Testing a local energy with a kink for a linear-plus-quartic potential on the line

(a) A particle on the line has H = −d²/dx² + V with V = x⁴ + |x|/2 (ħ²/2m = 1). E₀ is its lowest energy. It is claimed that ξ = exp(|x|/2 − 9x²/10) has Hξ/ξ ≥ C = 31/20 for x ≠ 0, and hence that E₀ ≥ C. Check the argument and its conclusion.
(b) As in (a), with V = 4x⁴ + |x|/2, ξ = exp(|x|/2 − 5x²/4 − |x|³/12) and C = 13/6.

Bounds are rounded outwards (lower ones down, upper ones up). Gaps and percentages come from the rounded numbers as printed.

(a) The ground state has no node, so work among even states. By symmetry all formulas are written for x > 0.

With W = −ξ′/ξ = 9x/5 − 1/2 and U = V + W′ − W²,
  W′ = 9/5 and W² = 81x²/25 − 9x/5 + 1/4
  U = x⁴ − 81x²/25 + 23x/10 + 31/20
  U − 31/20 = x⁴ − 81x²/25 + 23x/10 = x²(x − 1)² + 2x(x − 53/50)² + 33x/625 ≥ 0
so the premise is right. But W jumps from 1/2 to −1/2 at the origin, which adds −δ(x) to U. The argument proves only H + δ(x) ≥ 31/20.

The state ψ = e^(−a²x²/2) has ⟨xⁿ⁺²⟩/⟨xⁿ⟩ = (n + 1)/(2a²) and ⟨x⟩ = 1/(√π·a), and kinetic energy a²/2. So ⟨H⟩ = a²/2 + 3/(4a⁴) + 1/(2√π·a), which has a minimum near a = 1.23, and a = 5/4 gives E₀ ≤ 25/32 + 192/625 + 2/(5√π) < 1.315. That is less than C, so the conclusion is false.

A valid lower bound. For real W(x), integrating ‖ψ′ + Wψ‖² by parts gives H = A†A + U, with A = d/dx + W and U = V + W′ − W² (W(0) = 0 leaves no boundary term). As A†A ≥ 0, E₀ ≥ inf U, and a number lies under U if the difference can be written with no negative term. With W = bx² + ax, U = (1 − b²)x⁴ − 2abx³ − a²x² + (2b + 1/2)x + a, and inf U is largest near a = 1.16 and b = 0.199. For W = x²/6 + 7x/6,
  W′ = x/3 + 7/6 and W² = x⁴/36 + 7x³/18 + 49x²/36
  U = 35x⁴/36 − 7x³/18 − 49x²/36 + 5x/6 + 7/6
  U − 23/20 = 35x⁴/36 − 7x³/18 − 49x²/36 + 5x/6 + 1/60 = (x − 5/6)²(35x²/36 + 133x/108 + 7/432) + 5x/972 + 421/77760 ≥ 0
so E₀ ≥ 23/20 = 1.15.

So 1.150 ≤ E₀ ≤ 1.315, a gap of 13% of the zero-point energy. Numerically (uncertified) E₀ ≈ 1.2996. On the same scale the lower bound misses it by 12%, and the upper by 1.2%. C = 1.55 lies above the numerical E₀ by 19% of that scale.

(b) With W = −ξ′/ξ = x²/4 + 5x/2 − 1/2 and U = V + W′ − W²,
  W′ = x/2 + 5/2 and W² = x⁴/16 + 5x³/4 + 6x² − 5x/2 + 1/4
  U = 63x⁴/16 − 5x³/4 − 6x² + 7x/2 + 9/4
  U − 13/6 = 63x⁴/16 − 5x³/4 − 6x² + 7x/2 + 1/12 = (x − 5/6)²(63x²/16 + 85x/16 + 23/192) + x/96 + 1/6912 ≥ 0
so the premise is right. But W jumps from 1/2 to −1/2 at the origin, which adds −δ(x) to U. The argument proves only H + δ(x) ≥ 13/6.

The state ψ = e^(−a²x²/2) has ⟨xⁿ⁺²⟩/⟨xⁿ⟩ = (n + 1)/(2a²) and ⟨x⟩ = 1/(√π·a), and kinetic energy a²/2. So ⟨H⟩ = a²/2 + 3/a⁴ + 1/(2√π·a), which has a minimum near a = 1.53, and a = 3/2 gives E₀ ≤ 9/8 + 16/27 + 1/(3√π) < 1.906. That is less than C, so the conclusion is false.

A valid lower bound. With W = bx² + ax, U = (4 − b²)x⁴ − 2abx³ − a²x² + (2b + 1/2)x + a, and inf U is largest near a = 1.68 and b = 0.551. For W = x²/2 + 5x/3,
  W′ = x + 5/3 and W² = x⁴/4 + 5x³/3 + 25x²/9
  U = 15x⁴/4 − 5x³/3 − 25x²/9 + 3x/2 + 5/3
  U − 5/3 = 15x⁴/4 − 5x³/3 − 25x²/9 + 3x/2 = x(x − 2/3)²(15x/4 + 10/3) + x/54 ≥ 0
so E₀ ≥ 5/3 > 1.666.

So 1.666 ≤ E₀ ≤ 1.906, a gap of 13% of the zero-point energy. Numerically (uncertified) E₀ ≈ 1.8749. On the same scale the lower bound misses it by 11%, and the upper by 1.7%. C ≈ 2.1667 lies above the numerical E₀ by 16% of that scale.